Sturmian bounds for H₁₀⁹⁺ as a piece of the honeycomb lattice

Nuclei 1–10, each of charge 1, are fixed in the xy plane at (0,1), (0,3), (2,1), (2,3), (3,2), (5,0), (5,2), (5,4), (6,1) and (6,3), with x in units of 0.3 and y in units of 0.3√3. An electron in ℝ³, at distances r₁, …, r₁₀ from them, has H = −½Δ − 1/r₁ − … − 1/r₁₀ in atomic units. We enclose its ground energy E.

Bounds are rounded outwards (lower ones down, upper ones up), and the ratios Mv/v up for E's lower bound and down for its upper one. Gaps and percentages of −E come from the printed bounds.

The point group C₂v makes the sites within {1,2}, {3,4}, {6,8} and {9,10} equivalent. The table gives the distances Rᵢⱼ, the potential of the other charges Zⱼ, and ⟨H⟩ (rounded up) in each nucleus's own 1s orbital. Distances, overlaps and matrices are shown rounded, but used unrounded.
site | to 1,2 | to 3,4 | to 5 | to 6,8 | to 7 | to 9,10 | Σ Zⱼ/Rᵢⱼ | 1s energy
1 | 1.04 | 0.6, 1.2 | 1.04 | 1.59, 2.16 | 1.59 | 1.8, 2.08 | 7.18 | −6.00
3 | 0.6, 1.2 | 1.04 | 0.6 | 1.04, 1.8 | 1.04 | 1.2, 1.59 | 9.07 | −6.78
5 | 1.04 (×2) | 0.6 (×2) | – | 1.2 (×2) | 0.6 | 1.04 (×2) | 10.5 | −7.29
6 | 1.59, 2.16 | 1.04, 1.8 | 1.2 | 2.08 | 1.04 | 0.6, 1.59 | 7.18 | −6.00
7 | 1.59 (×2) | 1.04 (×2) | 0.6 | 1.04 (×2) | – | 0.6 (×2) | 10.1 | −7.08
9 | 1.8, 2.08 | 1.2, 1.59 | 1.04 | 0.6, 1.59 | 0.6 | 1.04 | 8.39 | −6.42
Site 5 gives E ≤ −7.29, and merging all 10 units of charge gives E ≥ −50.

In the inner product of −½Δ + k²/2, k/rᵢ = Σₙ Pᵢₙ/n, where Pᵢₙ projects on the n² Sturmians of shell n about site i (hydrogen orbitals, all with exponent k). So H ≥ −k²/2 exactly when K = Σ ZᵢPᵢₙ/n is at most k (Birman–Schwinger). Past shell N, replacing 1/n by 1/(N+1) raises K and gives a lower bound on E, while replacing it by 0 gives an upper bound. As Σₙ Pᵢₙ = 1, either leaves a finite matrix.

For N = 1, K ≤ 5 + ½Σ ZᵢPᵢ₁, and that sum's nonzero eigenvalues are those of Mᵢⱼ = S(Rᵢⱼ)Zⱼ, with the overlap S(R) = (1+kR)e^(−kR). For a positive v, the top one lies between the least and greatest (Mv)ᵢ/vᵢ (Collatz–Wielandt). At k = 5.8, S(0.6) = 0.138, S(1.04) = 0.017, S(1.2) = 0.0076, S(1.59) = 0.0010 and the rest are under 0.0005. Here are M, with its columns summed over equivalent sites, and a v:
M | 1,2 | 3,4 | 5 | 6,8 | 7 | 9,10 | v | Mv/v
1 | 1.017 | 0.146 | 0.017 | 0.001 | 0.001 | <0.001 | 1 | 1.182
3 | 0.146 | 1.017 | 0.138 | 0.017 | 0.017 | 0.009 | 1 | 1.344
5 | 0.034 | 0.276 | 1 | 0.015 | 0.138 | 0.034 | 1 | 1.497
6 | 0.001 | 0.017 | 0.008 | 1.000 | 0.017 | 0.139 | 1 | 1.182
7 | 0.002 | 0.034 | 0.138 | 0.034 | 1 | 0.276 | 1 | 1.484
9 | <0.001 | 0.009 | 0.017 | 0.139 | 0.138 | 1.017 | 1 | 1.320
So K ≤ 5 + 1.497/2 ≤ 5.8, and E ≥ −16.82.
For the upper bound, K ≥ Σ ZᵢPᵢ₁. At k = 2.8, S(0.6) = 0.499, S(1.04) = 0.213, S(1.2) = 0.151, S(1.59) = 0.064, S(1.8) = 0.039, S(2.08) = 0.020 and S(2.16) = 0.017. Here are M, with its columns summed over equivalent sites, and a v:
M | 1,2 | 3,4 | 5 | 6,8 | 7 | 9,10 | v | Mv/v
1 | 1.213 | 0.651 | 0.213 | 0.080 | 0.064 | 0.059 | 4 | 2.881
3 | 0.651 | 1.213 | 0.499 | 0.252 | 0.213 | 0.215 | 6 | 2.909
5 | 0.426 | 0.999 | 1 | 0.303 | 0.499 | 0.426 | 8 | 2.817
6 | 0.080 | 0.252 | 0.151 | 1.020 | 0.213 | 0.563 | 4 | 2.858
7 | 0.128 | 0.426 | 0.499 | 0.426 | 1 | 0.999 | 7 | 2.966
9 | 0.059 | 0.215 | 0.213 | 0.563 | 0.499 | 1.213 | 5 | 3.009
So K reaches 2.817 ≥ 2.8, and E ≤ −3.92.

More shells, with k tuned, give these bounds in interval arithmetic. Only functions invariant under C₂v are needed, as the ground state is positive.
N | functions | tail 10/(N+1) | lower | upper | gap/(−E) | time
1 | 6 | 5 | −16.2 | −4.0 | 125% | 70 ms
2 | 22 | 10/3 | −11.0 | −6.5 | 46% | 40 ms
3 | 54 | 5/2 | −10.1 | −8.3 | 18% | 60 ms
4 | 106 | 2 | −9.86 | −9.37 | 5.0% | 70 ms
6 | 292 | 10/7 | −9.805 | −9.750 | 0.56% | 0.2 s
8 | 620 | 10/9 | −9.797 | −9.778 | 0.19% | 0.6 s
12 | 1862 | 10/13 | −9.7925 | −9.7873 | 0.053% | 6.9 s
From N = 8 to 12 the gap falls like N^−3.2. The upper bound passes site 5's −7.29 by N = 3. An uncertified Ritz calculation in 466 Gaussians gives −9.7900.

A cut only misprices the weight beyond it. Here, uncertified, are the N = 12 trial state's weights ⟨Pᵢₙ⟩ in percent, the Gaussians' ⟨1/rᵢ⟩ = −∂E/∂Zᵢ, and the same derivative of the N = 2 lower bound.
site | n=1 | 2 | 3 | 4 | 5 | n>5 | ⟨1/rᵢ⟩ | at N=2
1 | 3.3 | 14.7 | 30.6 | 30.1 | 14.5 | 6.8 | 0.881 | 1.30
3 | 17.2 | 35.7 | 32.5 | 11.5 | 1.8 | 1.3 | 1.35 | 1.67
5 | 45.4 | 40.8 | 11.9 | 1.0 | 0.6 | 0.3 | 1.92 | 2.27
6 | 3.4 | 15.2 | 32.3 | 31.5 | 12.9 | 4.7 | 0.898 | 1.31
7 | 32.9 | 40.5 | 20.6 | 4.7 | 0.7 | 0.6 | 1.68 | 2.13
9 | 9.4 | 26.7 | 34.9 | 20.8 | 5.7 | 2.5 | 1.12 | 1.55
So ⟨−½Δ⟩ ≈ −9.790 + 2×0.881 + 2×1.35 + 1.92 + 2×0.898 + 1.68 + 2×1.12 ≈ 2.3. Cutting only some sites from 8 shells to 2 drops the lower bound from −9.797 to −10.18 for {1,2} (3.9% of −E), −10.12 for {6,8} (3.3%), −9.992 for {9,10} (2.0%), −9.891 for {3,4} (0.96%), −9.816 for {7} (0.19%) and −9.804 for {5} (0.072%).

Multiplying every length by t, at N = 8, with the nuclear repulsion U ≥ 42.13/t:
t | E | gap/(−E) | E + U at least
0.25 | [−24.711, −24.700] | 0.045% | 143
0.5 | [−16.159, −16.147] | 0.074% | 68.1
0.75 | [−12.148, −12.133] | 0.12% | 44.0
1 | [−9.797, −9.778] | 0.19% | 32.3
1.25 | [−8.243, −8.221] | 0.27% | 25.4
1.5 | [−7.136, −7.109] | 0.38% | 20.9
2 | [−5.659, −5.622] | 0.66% | 15.4
E rises with t (Lieb–Simon), so each row's lower bound holds out to the next, starting from −50 at t = 0. That keeps E + U above hydrogen's −0.5 for all t ≤ 2.